The two lowest [3,1]D levels of four electrons on a many-valley donor of charge 18, by Lehmann's method

In an isotropic effective-mass model, four electrons with spin and valley labels are bound to a fixed charge Z = 18. In the continuum and in effective hartree, H = Σᵢ(pᵢ²/2 − 18/rᵢ) + Σᵢ<ⱼ 1/rᵢⱼ. The sector [3,1]D has an orbital function of Young symmetry [3,1] (three electrons can share an orbital, but not four), L = 2 and even parity, with multiplets at E₁ ≤ E₂ ≤ …. Enclose E₁ and E₂.

Bounds and ranges are rounded outwards (lower ends down, upper ends up), with c and η rounded up. Gaps and the last table's ranges come from the printed numbers.

For a large nuclear charge Z, first-order perturbation theory gives:
order as Z → ∞ | configuration | energy | at Z = 18
1 | 1s³3d | −(14/9)Z² + 2.2078Z | −464.26
2 | 1s³4d | −(49/32)Z² + 2.0622Z | −459.01
3 | 1s³5d | −(38/25)Z² + 1.9948Z | −456.57

Lehmann's method needs a proved count of the [3,1]D levels below some ρ. Bazley's inequality 1/r₁₂ ≥ P(P r₁₂ P)⁻¹P gives solvable Hamiltonians below H, where P projects on pairs from a set of hydrogenic and compact Slater-type orbitals. All omitted orbitals of each l are lowered to the first of them (marked ≥) and feel no repulsion, so the lowest state that uses one is infinitely degenerate, and caps every bound.
orbitals | states | cap (core + omitted orbitals) | E₁ ≥ | E₂ ≥ | E₃ ≥
no repulsion | – | – | −504 | −496.125 | −492.48
1s, 3d–5d | 255 | [3]S + ≥6d at −465.815 | −474.054 | −468.537 | −465.956
1s, 3d–5d + 2 compact | 467 | [3]S + ≥6d at −460.132 | −468.375 | −462.855 | −460.274
1s, 3d–5d + 5 compact | 1968 | [3]S + ≥6d at −458.741 | −466.974 | −461.460 | −458.883
1s, 3d–6d + 5 compact | 3603 | [3]S + ≥7d at −457.548 | −466.956 | −461.435 | −458.865
1s, 3d–6d + 9 compact | 12709 | [3]S + ≥7d at −457.145 | −466.525 | −461.017 | −458.456
1s, 3d–6d + 14 compact | 37839 | [3]S + ≥7d at −456.965 | −466.309 | −460.817 | −458.267

From above, 500 Gaussians exp(−Σ aᵢⱼ rᵢ·rⱼ) times (uₓ + iu_y)(vₓ + iv_y), with u and v linear in the rᵢ, projected on [3,1]D, give E₁ ≤ −465.56045 and E₂ ≤ −460.0888. E₁ and E₂ are at least 4.7 apart; E₂ and E₃ are at least 1.8 apart. So exactly two levels lie below ρ = −458.267.

If (H − x)(H − ρ)/(H + c) is negative on a j-dimensional trial space, with H + c > 0, at least j levels lie between x and ρ. For normalized Ritz vectors ψᵢ with values Uᵢ, the inverse is needed only on Rᵢ = (H − Uᵢ)ψᵢ, and only from above (Goerisch). Split H into kinetic and potential energy, T + V. In this sector H ≥ −466.309, so a dilation gives 0.88T + V ≥ −466.309/0.88. Hence H + c ≥ 0.12(T + 40) for c = 534.7 ≥ 0.12 × 40 + 466.309/0.88. Heat kernels then give a matrix η ≥ ⟨Rᵢ,(T + 40)⁻¹Rⱼ⟩. As (ρ + c)/0.12 ≤ 637, level i loses about 637ηᵢᵢ/(ρ − Uᵢ) while that is well below the spacings. Otherwise a higher vector's loss can drag down the levels beneath it. The proved bounds solve the whole 2×2 problem, in ball arithmetic.
15 Gaussians (3.5 s):
  U₁ = −464.931, ‖R₁‖² = 25800, η₁₁ = 0.503, proved E₁ ≥ −514.6
  U₂ = −459.616, ‖R₂‖² = 24400, η₂₂ = 0.416, proved E₂ ≥ −490.8
50 Gaussians (14 s):
  U₁ = −465.527, ‖R₁‖² = 8110, η₁₁ = 0.0327, proved E₁ ≥ −470.52
  U₂ = −460.049, ‖R₂‖² = 7790, η₂₂ = 0.0307, proved E₂ ≥ −467.30
180 Gaussians (120 s):
  U₁ = −465.5598, ‖R₁‖² = 1820, loss ≈ 637 × 6.78×10⁻⁴/7.29 = 0.059, proved E₁ ≥ −465.6194
  U₂ = −460.088, ‖R₂‖² = 1890, loss ≈ 637 × 8.97×10⁻⁴/1.82 = 0.31, proved E₂ ≥ −460.400
500 Gaussians (820 s):
  U₁ = −465.56045, ‖R₁‖² = 365, loss ≈ 637 × 3.41×10⁻⁵/7.29 = 0.0030, proved E₁ ≥ −465.56343
  U₂ = −460.0888, ‖R₂‖² = 376, loss ≈ 637 × 4.90×10⁻⁵/1.82 = 0.017, proved E₂ ≥ −460.1060

Lower bounds with 500 Gaussians, and gaps relative to binding energies of about 12.5 and 7.03:
method | E₁ | E₂
comparison Hamiltonian | −466.309 (6.0%) | −460.817 (10%)
Lehmann without the weight 1/(H + c) | −667 (1600%) | −515.6 (790%)
one vector, ρ = the next comparison level | −465.56486 (0.035%) | −460.1060 (0.24%)
one vector, ρ = the bound just proved for the level above | −465.56433 (0.031%) | −460.1060 (0.24%)
both vectors together | −465.56343 (0.024%) | −460.1060 (0.24%)
For E₁, moving ρ from −460.817 to −458.267 by including the higher vector narrows the gap by a factor of 1.5.

The [3,1]D continuum starts at the lowest [3]S level of three electrons, which a separate calculation puts in [−453.0545, −453.0544]. The best enclosures follow, with each binding energy also written as 112.5/ν². The last two columns are the trial states', and uncertified.
i | Eᵢ | Eᵢ − E₁ | binding | ν | ⟨Σrᵢ⟩ | repulsion
1 | [−465.56343, −465.56045] | 0 | [12.5059, 12.5091] | [2.99890, 2.99930] | 0.960 | 37.14
2 | [−460.1060, −460.0888] | [5.454, 5.475] | [7.034, 7.052] | [3.9941, 3.9993] | 1.66 | 34.95